Which orbitals need the T2′ condition

Example 1: [H₂B···H···H]⁺ with H1 1.39 Å from B and 1.01 Å from H5 (singlet), in 6-31G*

The reacting complex [H₂B···H···H]⁺, with H1 1.39 Å from B and 1.01 Å from H5, in a straight line. Its nuclei are fixed at these points, in Å:
H1 0 0 −1.098
B 0 0 0.292
H3 0 1.008 0.874
H4 0 −1.008 0.874
H5 0 0 −2.108
We keep 6 electrons in 21 localized RHF/6-31G* orbitals, and freeze 2 core electrons. Filled in Hartree–Fock: 1 = σ(B–H1–H5), 2 = σ(B–H3), 3 = σ(B–H4). Empty: 4 = σ*(H1–B), 5 = σ*(H1–H5), 6 = px(B), 7 = σ*(B–H3), 8 = σ*(B–H4). Outer (empty, and beyond the valence shells): 9 = s on H1; 10–18 = s, px, py, pz, dxy, dyz, dz², dxz, dx²−y² on B; 19 = s on H3; 20 = s on H4; 21 = s on H5.

H is the Hamiltonian in these orbitals, defined by its integrals rounded to doubles, and E₀ is its lowest singlet energy, in this finite basis and not the continuum. Energies are in millihartree, measured from the Hartree–Fock energy, rounded to −26.54670 hartree. Hartree–Fock means the solution that our iterations reach, which need not be the lowest. Bounds are proved, rounding errors included, and other numbers are only computed. The bounds are rounded outwards, and the windows between them come from the printed numbers, as do percentages. A solve can stop short of its optimum, usually by under 0.1 millihartree, so two solves of the same program can differ slightly.

A lower bound L comes from a semidefinite program that writes H − L as a sum of squares, plus terms that vanish at this electron number and spin. The P, Q and G conditions supply the squares O†O in which O is a sum of terms a_p a_q (P), of terms a†_p a†_q (Q), or of terms a†_p a_q and a constant (G). The T2′ condition supplies (C + u)†(C + u) + (C + v)(C + v)†, whose three-body parts cancel. Here C is a sum of cubic terms a†_p a_q a_r, and u and v are sums of single annihilators. We use the doublet part of T2′, in which C has spin ½ and is a sum of terms E_pq a_r, where E_pq = a†_p↑ a_q↑ + a†_p↓ a_q↓. The dual program minimizes the energy over one- and two-electron density matrices that give the vanishing terms a zero mean and no allowed square a negative one. No real state need have these relaxed density matrices. A square's mean is a quadratic form in its coefficients, so each condition says that this form's matrix has no negative eigenvalue. To write it, we normal-order the terms with respect to Hartree–Fock, and count distinct products of spin-orbital operators as orthonormal.

An upper bound comes from a trial state, for which we try two or more choices of orbitals and starting point, suggested by a rough solve with T2′, and keep the most promising. Apart from the bound, we compute the state's second-order perturbation correction, from a random sample of its terms if there are too many to sum.

A selected-CI trial state of about 100,000 determinants in natural orbitals gives E₀ ≤ −104.75, and second-order perturbation theory would lower its energy by less than 0.01. P, Q and G give E₀ ≥ −116.82, so the window between the bounds is 12.07 wide.

The whole T2′ matrix has rows for 21³ = 9261 index triples pqr. It gives E₀ ≥ −105.07, a window of 0.32. To see which orbitals it needs, we now allow only the triples with at least one index in a set A, and let u and v range over all orbitals. Each round tries adding each group of orbitals to A, and keeps the change that gains most per new triple. Where two tries are the same up to symmetry, we may solve just one. We stop once we have 94% of the whole matrix's gain or 70% of its triples, or when only one group is left. A group's change in occupation is the sum of |occupation − Hartree–Fock occupation| over its orbitals.
group | orbitals | change in occupation in the trial state | in the relaxed density matrices of P, Q and G
σ(B–H1–H5) | 1 | 0.065 | 0.071
σ(B–H3) | 2, 7 | 0.054 | 0.070
σ(B–H4) | 3, 8 | 0.054 | 0.070
σ(H1–B) | 4 | 0.025 | 0.034
σ(H1–H5) | 5 | 0.044 | 0.049
px(B) | 6 | 0.011 | 0.017
outer(H1) | 9 | 0.002 | 0.002
outer s(B) | 10 | 0.002 | 0.003
outer p(B) | 11–13 | 0.007 | 0.008
outer d(B) | 14–18 | 0.010 | 0.012
outer(H3) | 19 | 0.002 | 0.002
outer(H4) | 20 | 0.002 | 0.002
outer(H5) | 21 | 0.001 | 0.001

Before trying a change, we find the lowest and the fifth-lowest eigenvalue of the enlarged T2′ matrix at the present relaxed density matrices, in thousandths. A negative eigenvalue is a violation, and any above −0.05 is shown as 0. We also find the excess pair energy: how much lower the relaxed density matrices put the mean of H's double excitations ij → ab, from occupied to empty orbitals, than the trial state does. It counts the excitations whose four indices would contain an allowed triple for the first time. We leave it out where it is negligible for every change, and altogether if the relaxed one-electron density matrix, with either none or all of the triples, is far from the trial state's.

Round 1, with A empty.
change | new triples | lowest eigenvalue | fifth | excess pair energy
σ(B–H1–H5) | 1261 | −9.1 | −2.9 | 4.8
σ(B–H3) | 2402 | −7.2 | −3.9 | 6.4
σ(B–H4) | 2402 | −7.2 | −3.9 | 6.4
σ(H1–B) | 1261 | −2.4 | −1.5 | 4.0
σ(H1–H5) | 1261 | −4.1 | −1.4 | 1.2
px(B) | 1261 | −2.6 | −1.0 | 0.9
outer(H1) | 1261 | −0.3 | −0.1 | −0.1
outer s(B) | 1261 | −0.1 | 0 | 0.2
outer p(B) | 3429 | −0.4 | −0.2 | 0.8
outer d(B) | 5165 | −0.9 | −0.7 | 3.4
outer(H3) | 1261 | −0.6 | −0.4 | 0.0
outer(H4) | 1261 | −0.6 | −0.4 | 0.0
outer(H5) | 1261 | −0.3 | −0.2 | −0.1
Gains (here and below, from the unrounded bounds), largest first: σ(B–H3) 3.3, σ(B–H4) 3.3, outer d(B) 2.6, σ(B–H1–H5) 1.9, σ(H1–H5) 1.1, σ(H1–B) 0.72, px(B) 0.59, outer(H3) 0.30, outer(H4) 0.30, outer p(B) 0.27, outer(H5) 0.18, outer(H1) 0.00, outer s(B) 0.00.
We add σ(B–H1–H5), which allows 21³ − 20³ = 1261 triples and gives E₀ ≥ −114.95, a window of 10.20.

Round 2, with A = {1}.
change | new triples | lowest eigenvalue | fifth | excess pair energy
σ(B–H3) | 2168 | −8.6 | −4.1 | 3.9
σ(B–H4) | 2168 | −8.6 | −4.1 | 3.9
σ(H1–B) | 1141 | −2.9 | −2.0 | 1.6
σ(H1–H5) | 1141 | −2.1 | −1.5 | 0.3
px(B) | 1141 | −1.6 | −0.9 | 0.6
outer(H1) | 1141 | −0.3 | −0.2 | 0.0
outer s(B) | 1141 | −0.3 | −0.2 | 0.1
outer p(B) | 3087 | −0.9 | −0.6 | 0.4
outer d(B) | 4625 | −1.4 | −1.0 | 2.1
outer(H3) | 1141 | −0.6 | −0.4 | 0.0
outer(H4) | 1141 | −0.6 | −0.4 | 0.0
outer(H5) | 1141 | −0.3 | −0.1 | 0.0
Gains, largest first: σ(B–H3) 5.3, σ(B–H4) 5.3, outer d(B) 3.9, σ(H1–B) 2.2, outer p(B) 1.4, σ(H1–H5) 1.3, px(B) 0.93, outer(H3) 0.66, outer(H4) 0.66, outer(H1) 0.39, outer s(B) 0.36, outer(H5) 0.35.
We add σ(B–H3), which allows 21³ − 18³ = 3429 triples and gives E₀ ≥ −109.64, a window of 4.89.

Round 3, with A = {1, 2, 7}.
change | new triples | lowest eigenvalue | fifth | excess pair energy
σ(B–H4) | 1736 | −4.7 | −1.4 | 2.0
σ(H1–B) | 919 | −1.2 | −0.5 | 0.4
σ(H1–H5) | 919 | −1.2 | −0.4 | 0.1
px(B) | 919 | −0.9 | −0.5 | 0.2
outer(H1) | 919 | −0.1 | −0.1 | 0.0
outer s(B) | 919 | −0.2 | −0.1 | 0.1
outer p(B) | 2457 | −0.4 | −0.2 | 0.2
outer d(B) | 3635 | −0.7 | −0.4 | 1.0
outer(H3) | 919 | −0.2 | −0.1 | 0.0
outer(H4) | 919 | −0.3 | −0.2 | 0.0
outer(H5) | 919 | −0.2 | −0.1 | 0.0
Gains, largest first: σ(B–H4) 4.1, outer d(B) 2.3, σ(H1–B) 1.5, outer p(B) 1.1, px(B) 1.0, σ(H1–H5) 0.83, outer(H4) 0.65, outer s(B) 0.38, outer(H3) 0.28, outer(H1) 0.21, outer(H5) 0.19.
We add σ(B–H4), which allows 21³ − 16³ = 5165 triples and gives E₀ ≥ −105.52, a window of 0.77.

So 56% of the triples gain 11.30 of the possible 11.75, or 96%.

Example 2: phosphine borane with its P–H6, P–H7 and P–H8 bonds stretched to 3.15 Å, in 6-31G

The definitions and methods carry over from above, with every symbol now referring to this example.

Phosphine borane (BH₆P, SMILES [BH3-][PH3+]), with its P–H6, P–H7 and P–H8 bonds stretched from 1.39 to 3.15 Å. Its nuclei are fixed at these points, in Å:
B 0 1.47 0
P 0 −0.436 0
H3 −0.576 1.773 −0.998
H4 −0.576 1.773 0.998
H5 1.152 1.773 0
H6 1.355 −2.043 −2.346
H7 1.355 −2.043 2.346
H8 −2.709 −2.043 0
We keep 14 electrons in 28 localized RHF/6-31G orbitals, and freeze 12 core electrons. Filled in Hartree–Fock: 1 = σ(B–P), 2 = σ(B–H3), 3 = σ(B–H4), 4 = σ(B–H5), 5 = s(P), 6 = σ(H6–P–H8), 7 = σ(H7–P–H8). Empty: 8 = σ*(B–P), 9 = σ*(B–H3), 10 = σ*(B–H4), 11 = σ*(B–H5), 12 = σ*(P–H7), 13 = σ*(P–H8), 14 = s(H6) + s(H7) + s(H8). Outer (empty, and beyond the valence shells): 15–18 = s, px, py, pz on B; 19–22 = s, px, py, pz on P; 23 = s on H3; 24 = s on H4; 25 = s on H5; 26 = s on H6; 27 = s on H7; 28 = s on H8.

Energies are in millihartree, measured from the Hartree–Fock energy, rounded to −368.19537 hartree.

A selected-CI trial state of about 1.5 million determinants in atom-centred orbitals gives E₀ ≤ −431.6, and second-order perturbation theory would lower its energy by 6.9. P, Q and G give E₀ ≥ −518.4, so the window between the bounds is 86.8 wide.

The whole T2′ matrix has rows for 28³ = 21952 index triples pqr. It gives E₀ ≥ −448.9, a window of 17.3. To see which orbitals it needs, we now allow only the triples with at least two indices in a set A, and let u and v range over all orbitals. Each round tries adding each group of orbitals to A, and keeps the change that gains most.
group | orbitals | change in occupation in the trial state | in the relaxed density matrices of P, Q and G
σ(B–P) | 1, 8 | 0.151 | 0.286
B–H bonds | 2–4, 9–11 | 0.236 | 0.394
s(P) | 5 | 0.078 | 0.158
σ(H6–P–H8) | 6 | 0.806 | 0.730
σ(H7–P–H8) | 7 | 0.807 | 0.730
σ(P–H7) | 12 | 0.468 | 0.507
σ(P–H8) | 13 | 0.456 | 0.507
mixed(14) | 14 | 0.872 | 0.815
outer s(B) | 15 | 0.002 | 0.003
outer p(B) | 16–18 | 0.012 | 0.024
outer s(P) | 19 | 0.005 | 0.013
outer p(P) | 20–22 | 0.017 | 0.034
outer(H) | 23–28 | 0.022 | 0.029

Round 1, with A empty.
change | new triples | lowest eigenvalue | fifth
σ(B–P) | 320 | −1.4 | 0
B–H bonds | 2592 | −20.2 | −14.1
s(P) | 82 | 0 | 0
σ(H6–P–H8) | 82 | 0 | 0
σ(H7–P–H8) | 82 | 0 | 0
σ(P–H7) | 82 | 0 | 0
σ(P–H8) | 82 | 0 | 0
mixed(14) | 82 | 0 | 0
outer s(B) | 82 | 0 | 0
outer p(B) | 702 | 0 | 0
outer s(P) | 82 | 0 | 0
outer p(P) | 702 | 0 | 0
outer(H) | 2592 | 0 | 0
Gains (here and below, from the unrounded bounds), largest first: B–H bonds 9.9, σ(B–P) 0.00, s(P) 0.00, σ(H6–P–H8) 0.00, σ(H7–P–H8) 0.00, σ(P–H7) 0.00, σ(P–H8) 0.00, mixed(14) 0.00, outer s(B) 0.00, outer p(B) 0.00, outer s(P) 0.00, outer p(P) 0.00, outer(H) 0.00.
We add B–H bonds, which allows 6³ + 3·6²·22 = 2592 triples and gives E₀ ≥ −508.5, a window of 76.9.

Round 2, with A = {2–4, 9–11}.
change | new triples | lowest eigenvalue | fifth
σ(B–P) | 1760 | −16.0 | −9.2
s(P) | 838 | −7.4 | −4.0
σ(H6–P–H8) | 838 | −7.6 | −4.1
σ(H7–P–H8) | 838 | −7.6 | −4.1
σ(P–H7) | 838 | −12.9 | −5.0
σ(P–H8) | 838 | −13.2 | −5.1
mixed(14) | 838 | −7.7 | −3.9
outer s(B) | 838 | −1.0 | −0.4
outer p(B) | 2754 | −3.3 | −2.3
outer s(P) | 838 | −1.8 | −1.1
outer p(P) | 2754 | −3.4 | −2.4
outer(H) | 6048 | −2.8 | −1.6
Gains, largest first: σ(B–P) 12.6, outer p(B) 3.4, σ(P–H7) 3.2, σ(P–H8) 3.2, s(P) 3.1, outer(H) 3.0, outer p(P) 1.9, σ(H6–P–H8) 1.4, σ(H7–P–H8) 1.4, mixed(14) 1.0, outer s(P) 0.76, outer s(B) 0.73.
We add σ(B–P), which allows 8³ + 3·8²·20 = 4352 triples and gives E₀ ≥ −495.9, a window of 64.3.

Round 3, with A = {1–4, 8–11}.
change | new triples | lowest eigenvalue | fifth
s(P) | 994 | −10.7 | −9.2
σ(H6–P–H8) | 994 | −9.8 | −5.2
σ(H7–P–H8) | 994 | −9.8 | −5.2
σ(P–H7) | 994 | −18.0 | −7.5
σ(P–H8) | 994 | −17.9 | −7.8
mixed(14) | 994 | −7.8 | −5.8
outer s(B) | 994 | −1.1 | −0.4
outer p(B) | 3150 | −3.2 | −2.3
outer s(P) | 994 | −2.6 | −1.4
outer p(P) | 3150 | −6.3 | −2.9
outer(H) | 6624 | −2.7 | −2.1
Gains, largest first: s(P) 8.8, σ(P–H8) 6.0, σ(P–H7) 5.9, outer(H) 4.9, outer p(P) 4.4, outer p(B) 4.3, σ(H6–P–H8) 3.0, σ(H7–P–H8) 3.0, mixed(14) 2.8, outer s(P) 1.8, outer s(B) 1.1.
We add s(P), which allows 9³ + 3·9²·19 = 5346 triples and gives E₀ ≥ −487.1, a window of 55.5.

Round 4, with A = {1–5, 8–11}.
change | new triples | lowest eigenvalue | fifth
σ(H6–P–H8) | 1054 | −16.1 | −7.0
σ(H7–P–H8) | 1054 | −16.1 | −6.9
σ(P–H7) | 1054 | −20.9 | −7.8
σ(P–H8) | 1054 | −21.8 | −8.2
mixed(14) | 1054 | −11.9 | −6.4
outer s(B) | 1054 | −1.0 | −0.6
outer p(B) | 3294 | −2.7 | −2.2
outer s(P) | 1054 | −3.1 | −1.8
outer p(P) | 3294 | −5.2 | −2.8
outer(H) | 6804 | −2.4 | −2.2
Gains, largest first: σ(P–H8) 7.0, σ(P–H7) 6.9, outer(H) 6.7, outer p(P) 5.7, outer p(B) 5.0, mixed(14) 4.6, σ(H6–P–H8) 4.5, σ(H7–P–H8) 4.5, outer s(P) 2.7, outer s(B) 1.3.
We add σ(P–H8), which allows 10³ + 3·10²·18 = 6400 triples and gives E₀ ≥ −480.1, a window of 48.5.

Round 5, with A = {1–5, 8–11, 13}.
change | new triples | lowest eigenvalue | fifth
σ(H6–P–H8) | 1102 | −41.0 | −15.6
σ(H7–P–H8) | 1102 | −37.5 | −12.2
σ(P–H7) | 1102 | −41.8 | −22.8
mixed(14) | 1102 | −36.0 | −13.2
outer s(B) | 1102 | −1.0 | −0.5
outer p(B) | 3402 | −3.0 | −2.0
outer s(P) | 1102 | −3.0 | −1.8
outer p(P) | 3402 | −5.1 | −3.2
outer(H) | 6912 | −2.6 | −2.0
Gains, largest first: σ(P–H7) 8.5, outer(H) 6.9, outer p(P) 6.5, σ(H7–P–H8) 5.6, σ(H6–P–H8) 5.5, outer p(B) 4.9, mixed(14) 4.6, outer s(P) 2.9, outer s(B) 1.4.
We add σ(P–H7), which allows 11³ + 3·11²·17 = 7502 triples and gives E₀ ≥ −471.6, a window of 40.0.

Round 6, with A = {1–5, 8–13}.
change | new triples | lowest eigenvalue | fifth
σ(H6–P–H8) | 1138 | −39.1 | −18.4
σ(H7–P–H8) | 1138 | −38.5 | −18.2
mixed(14) | 1138 | −25.7 | −14.5
outer s(B) | 1138 | −1.1 | −0.6
outer p(B) | 3474 | −2.8 | −1.7
outer s(P) | 1138 | −4.4 | −1.9
outer p(P) | 3474 | −5.3 | −3.3
outer(H) | 6948 | −2.4 | −2.0
Gains, largest first: outer p(P) 7.0, outer(H) 6.9, σ(H6–P–H8) 5.7, σ(H7–P–H8) 5.7, mixed(14) 5.0, outer p(B) 4.6, outer s(P) 3.4, outer s(B) 1.4.
We add outer p(P), which allows 14³ + 3·14²·14 = 10976 triples and gives E₀ ≥ −464.7, a window of 33.1.

Round 7, with A = {1–5, 8–13, 20–22}.
change | new triples | lowest eigenvalue | fifth
σ(H6–P–H8) | 1174 | −34.7 | −16.5
σ(H7–P–H8) | 1174 | −34.3 | −16.5
mixed(14) | 1174 | −23.5 | −12.5
outer s(B) | 1174 | −0.9 | −0.4
outer p(B) | 3474 | −2.6 | −1.6
outer s(P) | 1174 | −2.7 | −1.6
outer(H) | 6624 | −2.1 | −1.3
Gains, largest first: mixed(14) 5.2, outer(H) 5.1, σ(H6–P–H8) 5.0, σ(H7–P–H8) 5.0, outer p(B) 4.3, outer s(P) 2.4, outer s(B) 1.3.
We add mixed(14), which allows 15³ + 3·15²·13 = 12150 triples and gives E₀ ≥ −459.4, a window of 27.8.

Round 8, with A = {1–5, 8–14, 20–22}.
change | new triples | lowest eigenvalue | fifth
σ(H6–P–H8) | 1162 | −12.7 | −9.2
σ(H7–P–H8) | 1162 | −12.8 | −9.3
outer s(B) | 1162 | −0.9 | −0.4
outer p(B) | 3402 | −2.3 | −1.6
outer s(P) | 1162 | −2.0 | −1.5
outer(H) | 6372 | −1.8 | −1.1
Gains, largest first: outer(H) 4.2, outer p(B) 4.0, σ(H6–P–H8) 3.4, σ(H7–P–H8) 3.4, outer s(P) 2.1, outer s(B) 1.2.
We add outer(H), which allows 21³ + 3·21²·7 = 18522 triples and gives E₀ ≥ −455.2, a window of 23.6.

So 84% of the triples gain 63.2 of the possible 69.5, or 91%.

Example 3: alane with its Al–H2, Al–H3 and Al–H4 bonds stretched to 3.15 Å, in 6-31G*

The definitions and methods carry over from above, with every symbol now referring to this example.

Alane (AlH₃, SMILES [AlH3]), with its Al–H2, Al–H3 and Al–H4 bonds stretched from 1.55 to 3.15 Å. Its nuclei are fixed at these points, in Å:
Al 0 0 0
H2 0 0 3.15
H3 2.728 0 −1.575
H4 −2.728 0 −1.575
We keep 6 electrons in 19 localized RHF/6-31G* orbitals, and freeze 10 core electrons. Filled in Hartree–Fock: 1 = s(Al), 2 = σ(H2–Al–H3), 3 = σ(H2–Al–H4). Empty: 4 = py(Al), 5 = s(Al) − s(H2) − s(H3) − s(H4), 6 = σ*(Al–H3), 7 = σ*(Al–H4). Outer (empty, and beyond the valence shells): 8–16 = s, px, py, pz, dxy, dyz, dz², dxz, dx²−y² on Al; 17 = s on H2; 18 = s on H3; 19 = s on H4.

Energies are in millihartree, measured from the Hartree–Fock energy, rounded to −243.17398 hartree.

A selected-CI trial state of about 200,000 determinants in natural orbitals gives E₀ ≤ −252.7, and second-order perturbation theory would lower its energy by less than 0.01. P, Q and G give E₀ ≥ −268.1, so the window between the bounds is 15.4 wide.

The whole T2′ matrix has rows for 19³ = 6859 index triples pqr. It gives E₀ ≥ −254.4, a window of 1.7. To see which orbitals it needs, we now allow only the triples with at least two indices in a set A, and let u and v range over all orbitals. Each round tries adding each group of orbitals to A, and also loosening the rule so that a triple needs one index fewer in A, and keeps the change that gains most per new triple.
group | orbitals | change in occupation in the trial state | in the relaxed density matrices of P, Q and G
s(Al) | 1 | 0.139 | 0.158
σ(H2–Al–H3) | 2 | 0.619 | 0.609
σ(H2–Al–H4) | 3 | 0.620 | 0.609
py(Al) | 4 | 0.038 | 0.063
mixed(5) | 5 | 0.832 | 0.792
σ(Al–H3) | 6 | 0.229 | 0.233
σ(Al–H4) | 7 | 0.228 | 0.233
outer s(Al) | 8 | 0.005 | 0.006
outer p(Al) | 9–11 | 0.016 | 0.016
outer d(Al) | 12–16 | 0.017 | 0.019
outer(H) | 17–19 | 0.013 | 0.013

We also find the excess pair energy: how much lower the relaxed density matrices put the mean of H's double excitations ij → ab, from occupied to empty orbitals, than the trial state does. It counts the excitations whose four indices would contain an allowed triple for the first time. We leave it out where it is negligible for every change, and altogether if the relaxed one-electron density matrix, with either none or all of the triples, is far from the trial state's.

Round 1, with A empty.
change | new triples | lowest eigenvalue | fifth | excess pair energy
s(Al) | 55 | 0 | 0 | 5.9
σ(H2–Al–H3) | 55 | 0 | 0 | 4.1
σ(H2–Al–H4) | 55 | 0 | 0 | 4.1
py(Al) | 55 | −1.5 | 0 | 1.0
mixed(5) | 55 | 0 | 0 | 6.6
σ(Al–H3) | 55 | 0 | 0 | 3.5
σ(Al–H4) | 55 | 0 | 0 | 3.6
outer s(Al) | 55 | 0 | 0 | 0.1
outer p(Al) | 459 | 0 | 0 | 0.0
outer d(Al) | 1175 | −0.3 | −0.3 | 1.5
outer(H) | 459 | 0 | 0 | 0.4
Gains (here and below, from the unrounded bounds), largest first: outer d(Al) 0.15, s(Al) 0.00, σ(H2–Al–H3) 0.00, σ(H2–Al–H4) 0.00, py(Al) 0.00, mixed(5) 0.00, σ(Al–H3) 0.00, σ(Al–H4) 0.00, outer s(Al) 0.00, outer p(Al) 0.00, outer(H) 0.00.
We add outer d(Al), which allows 5³ + 3·5²·14 = 1175 triples and gives E₀ ≥ −268.0, a window of 15.3.

Round 2, with A = {12–16}.
change | new triples | lowest eigenvalue | fifth | excess pair energy
s(Al) | 445 | −0.5 | −0.2 | 5.3
σ(H2–Al–H3) | 445 | −0.2 | −0.2 | 4.6
σ(H2–Al–H4) | 445 | −0.2 | −0.2 | 4.6
py(Al) | 445 | −2.7 | −0.3 | 1.2
mixed(5) | 445 | −0.1 | −0.1 | 6.7
σ(Al–H3) | 445 | −0.2 | −0.1 | 3.8
σ(Al–H4) | 445 | −0.2 | −0.1 | 3.8
outer s(Al) | 445 | −0.3 | −0.1 | 0.1
outer p(Al) | 1449 | −0.2 | −0.2 | 0.3
outer(H) | 1449 | −0.1 | −0.1 | 0.4
looser rule | 2940 | −1.9 | −1.3 | 0.8
Gains, largest first: looser rule 2.1, py(Al) 0.32, s(Al) 0.19, σ(H2–Al–H3) 0.11, σ(H2–Al–H4) 0.11, outer p(Al) 0.11, outer(H) 0.10, σ(Al–H3) 0.09, σ(Al–H4) 0.09, mixed(5) 0.05, outer s(Al) 0.03.
We add py(Al), which allows 6³ + 3·6²·13 = 1620 triples and gives E₀ ≥ −267.6, a window of 14.9.

Round 3, with A = {4, 12–16}.
change | new triples | lowest eigenvalue | fifth | excess pair energy
s(Al) | 487 | −1.2 | −0.4 | 4.2
σ(H2–Al–H3) | 487 | −0.2 | −0.2 | 4.6
σ(H2–Al–H4) | 487 | −0.2 | −0.2 | 4.5
mixed(5) | 487 | −0.2 | −0.1 | 6.7
σ(Al–H3) | 487 | −0.4 | −0.2 | 3.8
σ(Al–H4) | 487 | −0.3 | −0.1 | 3.8
outer s(Al) | 487 | −0.3 | −0.2 | 0.1
outer p(Al) | 1539 | −0.6 | −0.3 | 0.1
outer(H) | 1539 | −0.1 | −0.1 | 0.4
looser rule | 3042 | −14.3 | −4.6 | 0.5
Gains, largest first: looser rule 3.8, outer p(Al) 0.52, s(Al) 0.40, outer(H) 0.16, σ(Al–H3) 0.14, σ(H2–Al–H3) 0.13, σ(H2–Al–H4) 0.13, σ(Al–H4) 0.13, mixed(5) 0.09, outer s(Al) 0.07.
We loosen the rule to at least one index in A, which allows 19³ − 13³ = 4662 triples and gives E₀ ≥ −263.8, a window of 11.1.

Round 4, with A = {4, 12–16}.
change | new triples | lowest eigenvalue | fifth | excess pair energy
s(Al) | 469 | −18.4 | −12.7 | 10.0
σ(H2–Al–H3) | 469 | −29.0 | −12.2 | 5.7
σ(H2–Al–H4) | 469 | −28.9 | −12.2 | 5.7
mixed(5) | 469 | −31.3 | −10.5 | 8.2
σ(Al–H3) | 469 | −28.7 | −9.4 | 5.4
σ(Al–H4) | 469 | −23.8 | −9.1 | 5.5
outer s(Al) | 469 | −0.5 | −0.4 | 0.3
outer p(Al) | 1197 | −1.5 | −0.9 | −0.1
outer(H) | 1197 | −0.2 | −0.2 | −0.1
Gains, largest first: s(Al) 3.3, σ(Al–H3) 1.5, σ(Al–H4) 1.4, outer p(Al) 1.2, σ(H2–Al–H3) 0.85, σ(H2–Al–H4) 0.85, mixed(5) 0.66, outer s(Al) 0.34, outer(H) 0.32.
We add s(Al), which allows 19³ − 12³ = 5131 triples and gives E₀ ≥ −260.5, a window of 7.8.

So 75% of the triples gain 7.6 of the possible 13.7, or 55%.